Glauber dynamics of the Widom–Rowlinson mixture on the three-leg tube

Every site of the three-leg tube (each site has 2 leg bonds and 2 rung bonds) has a particle A or B, or none (0). A configuration's weight has a factor 0 per bond that joins A to B and 1/2 per particle. At rate 1 each site is redrawn given the rest. Bound the generator's least nonzero decay rate Δ, for all large periodic systems whose length is a multiple of 6 cells.

All bounds and ranges are rounded outwards (lower limits down, upper ones up).

Dobrushin's bound. A one-site difference between two coupled copies heals at rate 1. It spreads to a neighbour no faster than its influence, the total variation by which it changes that neighbour's law. So Δ ≥ 1 − Σ influence. Throughout, outside neighbours are treated as independent, even if shared or adjacent, which only adds cases. A site's law, as one neighbour (the partner) changes, with one row for each value of its odds, up to symmetry:
other neighbours | odds A:0:B without the partner | odds if the partner is A, 0, B | influence
leg bond:
leg A, rung AB | 0:1:0 | 0:1:0, 0:1:0, 0:1:0 | 0
leg 0, rung 00 | 1:2:1 | 1:2:0, 1:2:1, 0:2:1 | 1/3
leg A, rung AA | 1:2:0 | 1:2:0, 1:2:0, 0:1:0 | 1/3
rung bond:
leg AA, rung B | 0:1:0 | 0:1:0, 0:1:0, 0:1:0 | 0
leg 00, rung 0 | 1:2:1 | 1:2:0, 1:2:1, 0:2:1 | 1/3
leg AA, rung A | 1:2:0 | 1:2:0, 1:2:0, 0:1:0 | 1/3
Here 1 − (2·1/3 + 2·1/3) is −1/3, so it fails.

Pairs. Minus the generator is a sum H of projectors hₓ = 1 − (conditional average over site x), which commute unless adjacent, so H² ≥ H + Σ{h,h′} over bonds. Also {h,h′} ≥ −c(h + h′), with c the two sites' maximal correlation given the rest. The largest distinct values:
bond | their odds without each other | joint weights | c²
leg | 1:2:0, 0:2:1 | [[0,1,0], [0,2,1], [0,0,0]] | 1²/(1·3·3·1) = 1/9
rung | 1:2:0, 0:2:1 | [[0,1,0], [0,2,1], [0,0,0]] | 1²/(1·3·3·1) = 1/9
So the largest c on each bond equals the largest influence, and this gains nothing on Dobrushin.

Clusters. A semidefinite program shares the products in H² among the bonds and the connected sets of k sites, so that each set's Σb{h,h′} + Σah is ≥ 0 for every boundary. Then Δ ≥ 1 − Σa, summed over the sets that contain a site.
k | shapes | boundary cases | Δ ≥ (each a constant) | Δ ≥ (each a depends on the neighbours) | unknowns in the latter | seconds
2 | 2 | 18 | fails (≈ −0.33) | fails (≈ −0.33) | 14 | 0.02
3 | 3 | 139 | fails (≈ −0.10) | fails (≈ −0.044) | 78 | 0.2

Upper bound. Δ ≤ ⟨H²⟩/⟨H⟩ for any test function. Take Σεₓuₓ, with u = 1, 0, −1 on A, 0, B and ε of one sign. With dₓ = hₓuₓ, the ratio is 1 + 2Σ_bonds Re(ε*ε′)⟨dd′⟩/Σ_sites |ε|²⟨d²⟩. Each average lies between its extremes over all boundary conditions of a surrounding patch:
patch | ⟨d²⟩ | ⟨dd′⟩ leg | ⟨dd′⟩ rung | Δ ≤
8 sites (0.03 s) | 0.209 to 0.347 | −0.0806 to −0.0315 | −0.0814 to −0.0297 | 0.648
10 sites (0.04 s) | 0.224 to 0.277 | −0.0608 to −0.0342 | −0.0541 to −0.0321 | 0.522
12 sites (0.2 s) | 0.228 to 0.265 | −0.0488 to −0.0369 | −0.0449 to −0.0321 | 0.480
Per cell, the last is 1 + (−6·0.0369 − 6·0.0321)/(3·0.265). So Δ ≤ 0.480, and none of these lower bounds is positive.